Two fermions and an impurity in a one-dimensional trap

Two identical fermions A of mass 1 and an atom B of mass 2 move on a continuous line, each in a harmonic trap with ħ = ω = 1. Pairs repel by gδ(x − x′), with g(AB) = 3. E is the lowest level of odd parity of the internal motion, without the centre of mass's ½.

Bounds are rounded outwards (lower ones down, upper ones up). Gaps come from the printed numbers.

In mass-scaled coordinates this is a plane oscillator, where a pair of reduced mass μ makes a δ line of strength γ = g√μ: 3√(2/3) = 2.4495 for AB. Each ordering fills a wedge of angle φ, with cos²φ = (1/2) × (2/3)/1² = 1/3 (54.736°) for AAB and cos²φ = (2/3) × (2/3)/2² = 1/9 (70.529°) for ABA. Free levels are 2, 4, 4, 6, 6, 6, 8, 8, …, and hard cores on all three pairs give 1 + 180°/70.529° in ABA, so 2 ≤ E ≤ 3.553.

In the free state with (0, 1) quanta along and across AA, √π V = 2 × 2.4495 × 2/3 ≈ 3.266, so first order estimates 2 + 3.266/√π = 3.843, beyond even the hard-core value.

Weinstein weakens each line by letting it act on only n Hermite modes. With G their free resolvent, each negative eigenvalue of 1/γ + G(ε) is a level lifted above ε. Take ε = 2.94 and the mode x exp(−x²/2), which leaves 1.44 for the motion across. On one line G = Γ(−0.47)/2Γ(0.03) = −0.0543. Between lines whose directions differ by θ, √π G = Σⱼ C(2j, j) 4⁻ʲ cos²ʲ⁻¹θ (cos²θ − 2j sin²θ)/(2j + 2 − ε):
AB and the other AB, θ = 180° − 70.529°: −√(1/9) × [−1/0.94 − (5/6)/1.06 − (31/216)/3.06 − (235/11664)/5.06 − 0.00263/7.06 + …], so the whole series gives G = 0.3576.
On the normalized difference of the AB modes, 1/γ + G = 0.4082 − 0.0543 − 0.3576 ≈ −0.0037. Of one free level under 2.94, none can stay, so E ≥ 2.94. At 2.99, 0.044 lifts zero of one, too few.

Rayleigh–Ritz with polynomials in each wedge's polar coordinates gives upper bounds. Gaps are relative to the shift from 2, about 0.960.
n | trial functions | lower | upper | gap | time
1 | 4 | 2.94 | 3.21 | 28% | 40 ms
2 | 12 | 2.9582 | 2.9607 | 0.26% | 50 ms
4 | 40 | 2.95963 | 2.95985 | 0.023% | 50 ms
8 | 84 | 2.959807 | 2.959837 | 0.0031% | 70 ms
16 | 180 | 2.9598315 | 2.9598362 | 0.00049% | 0.10 s
32 | 288 | 2.95983535 | 2.95983612 | 8.0×10⁻⁵% | 0.20 s
So 2.95983535 ≤ E ≤ 2.95983612.

The same methods enclose the other low levels of this symmetry.
level | free | bounds (lower at n = 8) | all cores hard
second | 4 | [4.093901, 4.093904] | 1 + 180°/54.736° ≈ 4.289 in AAB
third | 4 | [4.877433, 4.877533] | 3 + 180°/70.529° ≈ 5.552 in ABA
fourth | 6 | [6.082196, 6.082203] | 3 + 180°/54.736° ≈ 6.289 in AAB
fifth | 6 | [6.80961, 6.80983] | 5 + 180°/70.529° ≈ 7.552 in ABA
sixth | 6 | [6.925109, 6.925123] | 1 + 360°/54.736° ≈ 7.577 in AAB

Scaling all couplings:
g(AB) | lower at n = 16 | upper
0.3 | 2.1710897 | 2.1710898
1.5 | 2.6470083 | 2.6470100
6 | 3.2243667 | 3.2243749
30 | 3.487534 | 3.487546